A four-state model of the dipole moment μ_y of CH₂CHCHCHCHCHO, bounded by hand

C₆H₇O is the planar all-trans zigzag CH₂–CH–CH–CH–CH–CH–O, numbered 1 to 7 in that order. Its chain bonds lie in the yz plane at ±30° to +y, with the even atoms towards +z, and all its angles are 120°. It has C1–C2 = 1.37, C2–C3 = 1.43, C3–C4 = 1.41, C4–C5 = 1.39, C5–C6 = 1.45, C6–O7 = 1.22 and C–H = 1.09 Å. Take the Coulomb Hamiltonian Ĥ of 7 π electrons (44 more are frozen) in 7 orbitals: π₁² π₂² π₃² π₄¹ of Hartree–Fock (ROHF) in cc-pVDZ, and the 3 virtual π combinations closest to the STO-3G space. A is the dipole moment μ_y, Σqy over all charges q, about the centre of nuclear charge (in D).

Keep only the ROHF determinant Φ and the normalized parts π₃ → π₅ of ĤΦ, π₃ → π₄ of AΦ and π₂ → π₇ of ĤΦ. In that order, rounding defines a finite model. With rows separated by semicolons, the energy above Φ's, in 0.01 Eh, is
H = [0, 5, 0, 5; 5, 41, 2, −5; 0, 2, 18, 1; 5, −5, 1, 70],
and A = −4.559 + 0.1B, with
B = [0, 0, 63, 0; 0, −55, 75, 0; 63, 75, −1, 0; 0, 0, 0, −52].
Enclose ⟨B⟩ in the lowest eigenvector ψ of H, whose eigenvalue is E₀. Bounds are rounded outwards.

The bounds on s² and 2sΔ, and the second proof's energy U, are rounded up before they are used. Widths and the percentage come from the printed numbers.

Without its first row and column, H has Gershgorin discs that start at 41 − 2 − 5 = 34, 18 − 2 − 1 = 15 and 70 − 5 − 1 = 64. By interlacing, its second eigenvalue is at least β = 15. The discs of B give −139 ≤ B ≤ 137. A trial vector with mean energy U and variance σ² is within an angle of ψ whose sine s obeys s² ≤ σ²/(σ² + (β − U)²). If B has mean b and variance Δ² in it, splitting ψ along and across it gives b − 2sΔ − s²(b + 139) ≤ ⟨B⟩ ≤ b + 2sΔ + s²(137 − b).

Φ itself has U = b = 0, σ² = 5² + 5² = 50 and Δ² = 63² = 3969. So s² ≤ 50/(50 + 15²) ≈ 0.182, 2sΔ ≤ 53.8, and ⟨B⟩ lies in [−80, 79].

First-order perturbation theory gives (1, −5/41, 0/18, −5/70), and 20 times that rounds to v = (20, −2, 0, −1). Then v·v = 405, Hv = (−15, 23, −5, 40) and Bv = (0, 110, 1110, 52), so U = −386/405 ≈ −0.95309, σ² = 2379/405 − U² ≈ 4.9657, b = −272/405 ≈ −0.672 and Δ² = 1246904/405 − b² ≈ 3078. So s² ≤ 4.9657/(4.9657 + 15.953²) ≈ 0.0192, 2sΔ ≤ 15.4, and ⟨B⟩ lies in [−19, 18].

Correcting each entry but the first by its residual over H_ii − U gives (20, −2 − 21.1/42, 5/19, −1 − 39/71), and 5 times that rounds to v = (100, −13, 1, −8). Then v·v = 10234, Hv = (−105, 9, −16, 6) and Bv = (63, 790, 5324, 416), so U = −10681/10234 ≈ −1.0436779, σ² = 11398/10234 − U² ≈ 0.024475, b = −1974/10234 ≈ −0.193 and Δ² = 29146101/10234 − b² ≈ 2848. So s² ≤ 0.024475/(0.024475 + 16.044²) ≈ 9.51×10⁻⁵, 2sΔ ≤ 1.05, and ⟨B⟩ lies in [−1.3, 0.9].

A second proof needs no gap. If H + λB − L is positive, its mean in ψ gives λ⟨B⟩ ≥ L − E₀ ≥ L − U, with U = −1.0436 from the last v. Each L is just under the lowest eigenvalue of H + λB, found numerically, at the best of 12 round λ of each sign. For λ = 0.002 and L = −1.0443 that matrix is [1.0443, 5, 0.126, 5; 5, 41.9343, 2.15, −5; 0.126, 2.15, 19.0423, 1; 5, −5, 1, 70.9403]. Eliminating from the last row up, exactly but shown rounded, leaves [0.69189, 5.35241, 0.05552; 5.35241, 41.58189, 2.22048; 0.05552, 2.22048, 19.0282], then [0.69173, 5.34593; 5.34593, 41.32277], and finally 0.69173 − 5.34593²/41.32277 ≈ 0.0001. All pivots are positive, so ⟨B⟩ ≥ (−1.0443 + 1.0436)/0.002 = −0.35.

For λ = −0.002 and L = −1.0468 that matrix is [1.0468, 5, −0.126, 5; 5, 42.1568, 1.85, −5; −0.126, 1.85, 19.0488, 1; 5, −5, 1, 71.1508]. Eliminating from the last row up, exactly but shown rounded, leaves [0.69543, 5.35137, −0.19627; 5.35137, 41.80543, 1.92027; −0.19627, 1.92027, 19.03475], then [0.69341, 5.37117; 5.37117, 41.61171], and finally 0.69341 − 5.37117²/41.61171 ≈ 0.0001. All pivots are positive, so ⟨B⟩ ≤ (−1.0468 + 1.0436)/(−0.002) = 1.6.

The second proof's interval is 1.1 times narrower than the first proof's best. Together they put ⟨B⟩ in [−0.35, 0.9], and this model's ⟨A⟩ in [−4.594, −4.469] D. Diagonalization (uncertified) gives E₀ = −1.0449, a second eigenvalue of 17.8 against β = 15, and ⟨B⟩ = 0.629, of whose size the width is 199%. With all ²A″ states of these orbitals, ⟨A⟩ would be −3.18; the bounds cover neither the truncation nor the rounding.